Counting the bound states of the well 1/(1 + r)³

In the continuum in three dimensions, H = −∇² + V(r) (ħ = 1, mass ½), with V(r) = −600/(1 + r)³. For E = 0, −30 and −90, limit the number N(ℓ) of levels below E with angular momentum ℓ, and the total Σ(2ℓ + 1)N(ℓ).

Limits and their constants are rounded outwards to the digits shown (lower ones down, upper ones up), before being turned into whole counts. The tables' limits and the percentages come from the printed numbers.

In t = ln r, N(ℓ) counts the levels of −d²/dt² − q below −λ², where λ = ℓ + ½ and q = r²(E − V). At E = 0, q = 600r²/(1 + r)³, which peaks at r ≈ 2.0. As q ≤ 88.89 ≤ 9.5², only ℓ ≤ 8 can count (Hardy). Each nodal interval needs its own share of ∫q₊^p dt, where q₊ = max(q, 0) (Bargmann for p = 1, otherwise Glaser–Martin–Grosse–Thirring):
∫q₊ dt = 300, times 1/2, gives N ≤ 150.0/λ
∫q₊² dt = 18000, times 3/16, gives N ≤ 3375/λ³
∫q₊⁴ dt = 1080000000/11 ≈ 9.8182×10⁷, times 945/8192, gives N ≤ 11330000/λ⁷
∫√q₊ dt = 20√6 ≈ 48.990, times 2/π, gives N ≤ 31.19, as V is monotonic (Calogero–Cohn)
Solvable wells in t, with y ∝ r^b, give both limits. Pöschl and Teller's c + Ay/(1 + y)² has ⌈(√(A + b²/4) − 2√(λ² − c))/b − ½⌉ levels. A negative count means none. Interval arithmetic proves:
(a) Aimed at ℓ = 6, y = (r/2.2)^(3/4) allows q ≥ −67.67 + 600y/(1 + y)², so N ≥ ⌈32.163 − 8√(λ² + 67.67)/3⌉.
(b) Aimed at ℓ = 0, y = (r/2.6)^(5/4) allows q ≥ −1.11 + 328y/(1 + y)², so N ≥ ⌈13.997 − 8√(λ² + 1.11)/5⌉.
(c) Aimed at ℓ = 6, y = (r/2.1)^(5/4) allows q ≤ 10.21 + 320y/(1 + y)², so N ≤ ⌈13.820 − 8√(λ² − 10.21)/5⌉ for λ² > 10.21.
(d) Aimed at ℓ = 0, y = r/2.3 allows q ≤ 364y/(1 + y)², so N ≤ ⌈18.586 − 2λ⌉.
The table has the three integral limits that depend on λ, which are to be rounded down, and the lettered ones, which are to be rounded up. Then come the range that all the limits prove, Calogero and Cohn's included, and the true N from a validated node count.
ℓ | p=1 | p=2 | p=4 | (a) | (b) | (c) | (d) | proved | N
0 | 300 | 27000 | 1460000000 | 10.18 | 12.13 | none | 17.59 | 13–18 | 15
1 | 100 | 1000 | 664000 | 9.86 | 11.06 | none | 15.59 | 12–16 | 13
2 | 60.0 | 216 | 18600 | 9.23 | 9.65 | none | 13.59 | 10–14 | 12
3 | 42.9 | 78.8 | 1770 | 8.32 | 8.14 | 11.54 | 11.59 | 9–12 | 10
4 | 33.4 | 37.1 | 304 | 7.15 | 6.60 | 8.76 | 9.59 | 8–9 | 8
5 | 27.3 | 20.3 | 74.5 | 5.77 | 5.03 | 6.66 | 7.59 | 6–7 | 7
6 | 23.1 | 12.3 | 23.2 | 4.20 | 3.46 | 4.77 | 5.59 | 5 | 5
7 | 20.0 | 8.00 | 8.49 | 2.47 | 1.87 | 2.97 | 3.59 | 3 | 3
8 | 17.7 | 5.50 | 3.54 | 0.61 | 0.29 | 1.22 | 1.59 | 1–2 | 2
The total, 477, is bracketed by 13 + 36 + 50 + 63 + 72 + 66 + 65 + 45 + 17 = 427 and 18 + 48 + 70 + 84 + 81 + 77 + 65 + 45 + 34 = 522. For ℓ ≤ 8, Bargmann alone allows 2676, and all the integrals 1322. Numerically, as λ rises from ½, N drops at λ ≈ 0.72373, 1.36156, 1.98966, 2.60998, 3.22385, 3.83221, 4.43579, 5.03516, 5.63077, 6.22301, 6.81220, 7.39860, 7.98244, 8.56392 and 9.14322. These have Σλ ≈ 74.96610 and Σλ³ ≈ 3374.998, which are 50% and 99.9999% of their Lieb–Thirring limits, 150.0 and 3375.

At E = −30, q = 600r²/(1 + r)³ − 30r², which peaks at r ≈ 0.84 and vanishes at 1.71. As q ≤ 46.8 ≤ 7.5², only ℓ ≤ 6 can count. The integrals are about 75.586, 2501.1, 3890800 and 15.926, so N ≤ 37.80/λ, 469.0/λ³, 448900/λ⁷ and 10.14.
Morse's c + A(2y − y²) has ⌈(√A − √(λ² − c))/|b| − ½⌉ levels.
(a) Aimed at ℓ = 4, y = r/0.84 allows q ≥ −14.22 + 61(2y − y²), so N ≥ ⌈7.310 − √(λ² + 14.22)⌉.
(b) Aimed at ℓ = 0, y = (r/0.9)^(5/4) allows q ≥ −1.52 + 46(2y − y²), so N ≥ ⌈4.925 − 4√(λ² + 1.52)/5⌉.
(c) Aimed at ℓ = 4, y = (r/0.77)^(5/2) allows q ≤ 9.24 + 160y/(1 + y)², so N ≤ ⌈4.585 − 4√(λ² − 9.24)/5⌉ for λ² > 9.24.
(d) Aimed at ℓ = 0, y = (r/0.66)² allows q ≤ 0.06 + 216y/(1 + y)², so N ≤ ⌈6.866 − √(λ² − 0.06)⌉.
ℓ | p=1 | p=2 | p=4 | (a) | (b) | (c) | (d) | proved | N
0 | 75.6 | 3760 | 57500000 | 3.50 | 3.86 | none | 6.44 | 4–7 | 5
1 | 25.2 | 139 | 26300 | 3.25 | 3.37 | none | 5.39 | 4–6 | 4
2 | 15.2 | 30.1 | 736 | 2.78 | 2.69 | none | 4.38 | 3–5 | 4
3 | 10.8 | 10.94 | 69.8 | 2.16 | 1.95 | 3.20 | 3.38 | 3–4 | 3
4 | 8.40 | 5.15 | 12.1 | 1.43 | 1.19 | 1.94 | 2.38 | 2 | 2
5 | 6.88 | 2.82 | 2.95 | 0.64 | 0.41 | 0.92 | 1.38 | 1 | 1
6 | 5.82 | 1.71 | 0.92 | −0.21 | −0.37 | −0.01 | 0.38 | 0 | 0
The total, 87, is bracketed by 4 + 12 + 15 + 21 + 18 + 11 = 81 and 7 + 18 + 25 + 28 + 18 + 11 = 107.

At E = −90, q = 600r²/(1 + r)³ − 90r², which peaks at r ≈ 0.50 and vanishes at 0.882. As q ≤ 21.95 ≤ 5.5², only ℓ ≤ 4 can count. The integrals are about 30.883, 471.12, 159480 and 9.7339, so N ≤ 15.45/λ, 88.34/λ³, 18400/λ⁷ and 6.20.
(a) Aimed at ℓ = 3, y = (r/0.5)^(5/4) allows q ≥ −3.09 + 25(2y − y²), so N ≥ ⌈3.500 − 4√(λ² + 3.09)/5⌉.
(b) Aimed at ℓ = 0, y = (r/0.5)^(3/2) allows q ≥ −0.31 + 22(2y − y²), so N ≥ ⌈2.626 − 2√(λ² + 0.31)/3⌉.
(c) Aimed at ℓ = 3, y = (r/0.46)³ allows q ≤ 5.8 + 68y/(1 + y)², so N ≤ ⌈2.294 − 2√(λ² − 5.8)/3⌉ for λ² > 5.8.
(d) Aimed at ℓ = 0, y = r/0.5 allows q ≤ 22(2y − y²), so N ≤ ⌈4.191 − λ⌉.
ℓ | p=1 | p=2 | p=4 | (a) | (b) | (c) | (d) | proved | N
0 | 30.9 | 707 | 2360000 | 2.03 | 2.12 | none | 3.70 | 3–4 | 3
1 | 10.3 | 26.2 | 1080 | 1.65 | 1.55 | none | 2.70 | 2–3 | 2
2 | 6.18 | 5.66 | 30.2 | 1.05 | 0.91 | 1.85 | 1.70 | 2 | 2
3 | 4.42 | 2.07 | 2.86 | 0.36 | 0.26 | 0.61 | 0.70 | 1 | 1
4 | 3.44 | 0.97 | 0.50 | −0.37 | −0.40 | −0.24 | −0.30 | 0 | 0
The total, 26, is bracketed by 3 + 6 + 10 + 7 = 26 and 4 + 9 + 10 + 7 = 30.